Forces and potentials from energy bounds for ¹A₁, ³B₂ and ¹B₂ in H₅³⁺ (twisted bow tie, R = 2 bohr)

Two electrons move in the continuum around fixed nuclei: the equilateral triangles H(1)–H(2)–H(3) and H(1)–H(4)–H(5), of side R, point in opposite directions from H(1), in perpendicular planes, where R = 2. In atomic units Ĥ = h₁ + h₂ + 1/r₁₂, with h = −∇²/2 − 1/r_H(1) − 1/r_H(2) − 1/r_H(3) − 1/r_H(4) − 1/r_H(5). Energies omit the nuclear repulsion, 6·1/2 + 4·1/3.742 ≈ 4.069. The point group is D2d, with H(1) at (0, 0, 0) and H(2) at (0.71, −0.71, 1.73) and the others placed by symmetry. In each of the sectors ¹A₁ (totally symmetric), ³B₂ (transforming like z) and ¹B₂, the levels are E₀ ≤ E₁ ≤ …, with each multiplet counted once. What does an enclosure of E₀ prove about the exact state?

Bounds are rounded outwards (lower ones and ρ down, upper ones up), and the factor 2λ + 2c − s is rounded up. Relative widths come from the printed numbers.

Certified lower bounds on the levels of h include −2.5182 (1a₁), −2.1058 (1b₂), −1.6333 (2a₁) and −1.0427 (2b₂). Their sums bound the levels of Ĥ, as the repulsion is positive. Bazley's projection, 1/r₁₂ ≥ (Q r₁₂ Q)⁻¹ with Q spanned by the pairs of 35 orbitals, restores part of it:

sector | some low configurations without repulsion | Bazley's E₀ ≥ | Bazley's E₁ ≥
¹A₁ | (1a₁)² −5.0364, (1b₂)² −4.2116, 1a₁ 2a₁ −4.1515 | −4.4667 | −3.7960
³B₂ | 1a₁ 1b₂ −4.6240, 1b₂ 2a₁ −3.7391, 1a₁ 2b₂ −3.5609 | −4.2475 | −3.3895
¹B₂ | 1a₁ 1b₂ −4.6240, 1b₂ 2a₁ −3.7391, 1a₁ 2b₂ −3.5609 | −4.0565 | −3.2959

A normalized ψ of K correlated Gaussians has λ = ⟨Ĥ⟩ and r = (Ĥ − λ)ψ. Even with half its kinetic energy, h is certified to stay above −3.2. So with T the electrons' kinetic energy and any s > 0, Ĥ + c ≥ (T + s)/2 for c = 6.4 + s/2. Given ρ ≤ E₁ and μ ≥ ⟨r|(Ĥ + c)⁻¹|r⟩, the weighted Temple inequality bounds λ − E₀ by ε = μ(ρ + c)/(ρ − λ). Where Bazley's bound on E₀ is closer, ε is the distance to that. The part χ of ψ orthogonal to the exact state lies above ρ and has ⟨χ|Ĥ − E₀|χ⟩ ≤ ε, so ‖χ‖² ≤ b = ε/(ρ − λ) and ⟨χ|T|χ⟩ ≤ τ = 2ε + (2λ + 2c − s)b. By hydrogen's inequality ⟨χ|1/r|χ⟩ ≤ ‖χ‖‖∇χ‖, its 1/r₁₂ is at most √(bτ), and its Σ1/r over both electrons twice that. For an operator A ≥ 0, √⟨A⟩ obeys the triangle inequality, so the exact mean lies between the two values (√⟨ψ|A|ψ⟩ ± √⟨χ|A|χ⟩)², once the larger is divided by 1 − b. Each step is rounded outwards, with μ covering the rounding of λ, and each ± has one more unit in its last digit for the rounding of the root before it.

¹A₁ has ρ = −3.796, s = 1 and c = 6.9. Some smaller bases give:

K | λ | μ | ε | b | τ | √(T in ψ) ± √τ | exact T
16 | −4.4469 | 0.00313 | 0.0150 | 0.0231 | 0.121 | 1.081 ± 0.349 | [0.5, 2.1]
32 | −4.44803 | 0.000531 | 0.00253 | 0.00389 | 0.0203 | 1.082 ± 0.144 | [0.87, 1.51]
64 | −4.448214 | 6.53×10⁻⁵ | 0.000311 | 0.000477 | 0.00249 | 1.0823 ± 0.0500 | [1.06, 1.29]

At K = 128 (63 s), λ = −4.4482354 and μ = 7.94×10⁻⁶. Rounding up, ε = 0.0000378, b = 0.0000378/0.6522354 = 5.80×10⁻⁵, τ = 2·0.0000378 + 3.91·5.80×10⁻⁵ = 0.000303 and √(bτ) = 0.000133.

A | mean in ψ | its root ± √(bound in χ) | exact mean | relative width
T | 1.17143 | 1.0823 ± 0.0176 | [1.133, 1.210] | 6.6%
1/r₁₂ | 0.50449 | 0.7103 ± 0.0117 | [0.488, 0.522] | 6.7%
Σ1/r_H(1) | 1.76763 | 1.3295 ± 0.0165 | [1.723, 1.812] | 5.0%
Σ1/r_H(2) | 1.08913 | 1.0436 ± 0.0165 | [1.054, 1.124] | 6.4%

³B₂ has ρ = −3.39, s = 1 and c = 6.9. Some smaller bases give:

K | λ | μ | ε | b | τ | √(T in ψ) ± √τ | exact T
16 | −4.24165 | 0.00159 | 0.00585 | 0.00687 | 0.0414 | 1.195 ± 0.205 | [0.98, 1.98]
32 | −4.24219 | 0.000263 | 0.00109 | 0.00128 | 0.00771 | 1.1948 ± 0.0880 | [1.22, 1.65]
64 | −4.242284 | 3.42×10⁻⁵ | 0.000141 | 0.000166 | 0.00100 | 1.1949 ± 0.0318 | [1.35, 1.51]

At K = 128 (66 s), λ = −4.2422954 and μ = 4.59×10⁻⁶. Rounding up, ε = 0.0000190, b = 0.0000190/0.8522954 = 2.23×10⁻⁵, τ = 2·0.0000190 + 4.32·2.23×10⁻⁵ = 0.000135 and √(bτ) = 5.49×10⁻⁵.

A | mean in ψ | its root ± √(bound in χ) | exact mean | relative width
T | 1.42775 | 1.1949 ± 0.0118 | [1.399, 1.457] | 4.1%
1/r₁₂ | 0.361571 | 0.60131 ± 0.00742 | [0.352, 0.371] | 5.3%
Σ1/r_H(1) | 1.46646 | 1.2110 ± 0.0106 | [1.440, 1.493] | 3.6%
Σ1/r_H(2) | 1.14129 | 1.0683 ± 0.0106 | [1.118, 1.165] | 4.1%

¹B₂ has ρ = −3.296, s = 1 and c = 6.9. Some smaller bases give:

K | λ | μ | ε | b | τ | √(T in ψ) ± √τ | exact T
16 | −4.0291 | 0.00448 | 0.0221 | 0.0302 | 0.188 | 1.191 ± 0.435 | [0.5, 2.8]
32 | −4.03066 | 0.000769 | 0.00378 | 0.00515 | 0.0320 | 1.192 ± 0.180 | [1.02, 1.90]
64 | −4.030925 | 9.60×10⁻⁵ | 0.000471 | 0.000641 | 0.00399 | 1.1919 ± 0.0633 | [1.27, 1.58]

At K = 128 (65 s), λ = −4.0309569 and μ = 1.24×10⁻⁵. Rounding up, ε = 0.0000609, b = 0.0000609/0.7349569 = 8.29×10⁻⁵, τ = 2·0.0000609 + 4.74·8.29×10⁻⁵ = 0.000515 and √(bτ) = 0.000207.

A | mean in ψ | its root ± √(bound in χ) | exact mean | relative width
T | 1.42075 | 1.1920 ± 0.0228 | [1.36, 1.48] | 8.4%
1/r₁₂ | 0.52956 | 0.7277 ± 0.0145 | [0.508, 0.551] | 8.1%
Σ1/r_H(1) | 1.59829 | 1.2642 ± 0.0205 | [1.54, 1.66] | 7.5%
Σ1/r_H(2) | 1.09574 | 1.0468 ± 0.0205 | [1.053, 1.140] | 7.9%

The total energy E is E₀ ∈ [λ − ε, λ] plus the centres' own [4.0690, 4.0691]. The virial theorem gives the force on a uniform stretch, −R dE/dR = E + ⟨T⟩:

state | E | E + ⟨T⟩ | dE/dR | the frame tends to
¹A₁ | [−0.3793, −0.3791] | [0.7537, 0.8309] | [−0.416, −0.376] | expand
³B₂ | [−0.1734, −0.1731] | [1.2256, 1.2839] | [−0.642, −0.612] | expand
¹B₂ | [0.0379, 0.0382] | [1.3979, 1.5182] | [−0.760, −0.698] | expand

The exact means are ordered (with overlapping ones in braces) as follows.
T: ¹A₁ < {¹B₂, ³B₂}
1/r₁₂: ³B₂ < {¹A₁, ¹B₂}
Σ1/r_H(1): ³B₂ < ¹B₂ < ¹A₁
Σ1/r_H(2): {¹B₂, ¹A₁, ³B₂}